Free energy of the ternary alloy on the square lattice

The infinite square lattice has a site at each integer (x,y). Bonds join sites that differ by (1,0) or (0,1). Each site holds an atom a, b or c, at equal chemical potentials. aᵢ is 1 if site i holds a, [ab]ᵢⱼ is 1 if the two sites hold one a and one b, both are otherwise 0, and so on. The Boltzmann weight has a factor 4^([ab]ᵢⱼ) · 2^([ac]ᵢⱼ) · (4/3)^([bc]ᵢⱼ) for each bond. Bound κ = lim Z^(1/N), where Z sums these weights on a rectangle of N sites with free boundaries. The free energy per site is −kT ln κ.

Bounds are rounded outwards (lower ones down, upper ones up), and the gaps between them come from the printed numbers.

Let λₙ and μₙ be the growth factors of Z per row on an open strip and on a cylinder, with rows of n sites. Building Z column by column instead uses a matrix S that is symmetric, because the weights are mirror symmetric. Rayleigh's principle for S, with half of a strip as trial vector, gives κ^(n−m) ≥ λₙ/λₘ for odd m < n, and tr Sⁿ gives κⁿ ≤ μₙ for even n (Calkin–Wilf).

Each growth factor is the top eigenvalue of a transfer matrix T. Rows equivalent under spatial symmetry form one class. Entry (i, j) sums the weights of all rows of class j that can follow one of class i.

Strip of 1, on a, b, c: 3T = [3 12 6; 12 3 4; 6 4 3] has the characteristic factor x³ − 9x² − 169x − 15, so λ₁ ≈ 6.0955.
Strip of 2, on aa, ab, ac, bb, bc, cc: 27T = [27 864 216 432 576 108; 108 1836 504 108 264 72; 54 1008 270 144 240 54; 432 864 576 27 96 48; 216 792 360 36 100 36; 108 576 216 48 96 27] maps (34, 51, 30, 33, 26, 18) to (82638, 124152, 73308, 80283, 62972, 44094), so 62972/26 ≤ 27λ₂ ≤ 44094/18. Numerically, λ₂ ≈ 90.174.
Cylinder of 2, joined both ways round, on aa, ab, ac, bb, bc, cc: 81T = [81 10368 1296 1296 2304 324; 324 22032 3024 324 1056 216; 162 12096 1620 432 960 162; 1296 10368 3456 81 384 144; 648 9504 2160 108 400 108; 324 6912 1296 144 384 81] maps (16, 30, 17, 16, 14, 10) to (390600, 739680, 414984, 398640, 340616, 243066), so 243066/10 ≤ 81μ₂ ≤ 398640/16. Numerically, μ₂ ≈ 304.08.

Each eigenvalue lies between a Rayleigh quotient and the largest ratio (Tv)ᵢ/vᵢ of a positive vector (Collatz–Wielandt), and what follows uses those enclosures unrounded, or the exact values. The table takes the best m, and gives the least gap so far in ln κ over the estimated entropy, Δ ≈ 0.20 per site.
n | m | κ ≥ | κ ≤ | gap/Δ | time
2 | 1 | 14.7935 | 17.4381 | 82% | <0.01 s
3 | 1 | 15.3149 | – | 65% | <0.01 s
4 | 3 | 16.2394 | 16.7688 | 16% | <0.01 s
5 | 3 | 16.3447 | – | 13% | <0.01 s
6 | 5 | 16.5690 | 16.7175 | 4.5% | 0.02 s
7 | 5 | 16.6016 | – | 3.5% | <0.01 s
8 | 7 | 16.6697 | 16.7106 | 1.2% | 0.1 s
9 | 7 | 16.6791 | – | 0.94% | 0.1 s
10 | 9 | 16.6984 | 16.7095 | 0.33% | 1 s
11 | 9 | 16.7010 | – | 0.25% | 2 s
12 | 11 | 16.7062 | 16.7093 | 0.093% | 14 s

Parity matters here: μ₃^(1/3) = 13.256 is below κ. The trial vector may also weight the states a, b, c along each side of the strip: (2, 2, 1) lifts √(λ₃/λ₁) from 15.3149 to 15.6752, and (1, 1, 0) lifts √(λ₅/λ₃) from 16.3447 to 16.4632.

Altogether 2.81577 ≤ ln κ ≤ 2.81597. With all weights raised to the powers 1 ∓ 0.05, μ₁₂ gives κ ≤ 14.6708 and κ ≤ 19.0615. As ln κ is convex in that power, chords to κ ≥ 16.7062 bound its slope, the mean log weight per site: 2.598 ≤ ⟨ln w⟩ ≤ 2.638. So the entropy has 0.177 ≤ ln κ − ⟨ln w⟩ ≤ 0.218.